The magnetization curve of the spin-½ Heisenberg four-leg tube

Each cell n ∈ ℤ has spins aₙ, bₙ, cₙ and dₙ of length ½ (ħ = 1), and

H = H₀ − h Sᶻ_total, with H₀ = Σₙ [aₙ·aₙ₊₁ + bₙ·bₙ₊₁ + cₙ·cₙ₊₁ + dₙ·dₙ₊₁ − 0.75 (aₙ·bₙ + aₙ·cₙ + bₙ·dₙ + cₙ·dₙ)].

Bound M, the ground state's Sᶻ per cell, for h ≥ 0.

Bounds on energies, M and h are rounded outwards (lower ones down, upper ones up). Widths come from the printed bounds.

Let e(h) be the ground-state energy per cell. At h = 1.6, the translates of

K = a₁·a₂ + b₁·b₂ + c₁·c₂ + d₁·d₂ − 0.375 a₁·b₁ − 0.375 a₂·b₂ − 0.375 a₁·c₁ − 0.375 a₂·c₂ − 0.375 b₁·d₁ − 0.375 b₂·d₂ − 0.375 c₁·d₁ − 0.375 c₂·d₂ − 0.8 aᶻ₁ − 0.8 aᶻ₂ − 0.8 bᶻ₁ − 0.8 bᶻ₂ − 0.8 cᶻ₁ − 0.8 cᶻ₂ − 0.8 dᶻ₁ − 0.8 dᶻ₂

add up to H. The lowest sectors of K begin at −3.178 for total Sᶻ = 0 (70 states), −3.283 for 1 (56), −3.269 for 2 (28) and −3.15 for 3 (8). So e(1.6) ≥ −3.283.

Below, L ≤ e comes in the same way from clusters of up to eleven spins, with optimized weights. These are separate certificates, which are not printed, and L(1.6) = −3.192 improves on the bound from K. A matrix-product state with ⟨H₀⟩ ≤ ε and magnetization m (both rounded safely) gives e ≤ U = ε − hm, rounded up. Reversing all spins shows that M ≥ 0 for h > 0. A ground state at h is a trial state at h′, so (h′ − h)M ≤ U(h) − L(h′), and the best h′ on each side gives the last column. A cluster certificate proves M = 2 for h > 2.001.

h | ε | m | U | L | proved M
0 | −2.2008 | 0 | −2.2008 | −2.524 | within ±0.58
0.2 | −2.1892 | 0.1144 | −2.212 | −2.534 | 0 to 0.67
0.4 | −2.1512 | 0.2406 | −2.2474 | −2.565 | 0 to 0.77
0.6 | −2.0826 | 0.3775 | −2.3091 | −2.617 | 0 to 0.89
0.8 | −1.9794 | 0.5246 | −2.399 | −2.693 | 0 to 1.00
1 | −1.8342 | 0.6857 | −2.5199 | −2.792 | 0 to 1.13
1.2 | −1.6357 | 0.8658 | −2.6746 | −2.895 | 0.14 to 1.27
1.4 | −1.3675 | 1.0717 | −2.8678 | −3.014 | 0.31 to 1.43
1.6 | −1.0066 | 1.3119 | −3.1056 | −3.192 | 0.52 to 1.62
1.8 | −0.5198 | 1.5977 | −3.3956 | −3.436 | 1.01 to 1.78
2 | 0.25001 | 2 | −3.74999 | −3.75001 | 1.56 to 2
2.2 | 0.25 | 2 | −4.15 | −4.15 | 2

The trial magnetization rises at every step of this grid until it saturates.

At h = 1, the rows 0 and 1.6 give (−2.524 + 2.5199)/1 ≤ M ≤ (−2.5199 + 3.192)/0.6. That interval depends on the cluster (a run of sites in the order a₁, b₁, c₁, d₁, a₂, …) as follows.

best of up to three clusters of each length, by the sum of both L | L(0) | L(1.6) | M(1) | width, as a part of saturation | time
a₁…d₂ | −3.179 | −3.283 | 0 to 1.28 | 64% | 0.07 s
b₁…b₃ | −2.942 | −3.25 | 0 to 1.22 | 61% | 0.5 s
b₁…c₃ | −2.722 | −3.217 | 0 to 1.17 | 59% | 0.6 s
first table (up to 11 spins) | −2.524 | −3.192 | 0 to 1.13 | 57% | 1 s

The rounded table can't prove an exactly flat plateau, but it limits how wide one can be. A state of magnetization M has ⟨H₀⟩ ≥ L + hM for every row of the first table. To be a ground state it must lie at or below every trial energy, which is possible only between the fields listed here for chosen values of M.

M | ⟨H₀⟩ ≥ | lowest h | highest h
0 | −2.524 | 0 | (−1.8342 + 2.524)/0.6857 ≤ 1.01
1 | −1.592 | (−1.592 + 1.9794)/(1 − 0.5246) ≥ 0.81 | (−0.5198 + 1.592)/(1.5977 − 1) ≤ 1.80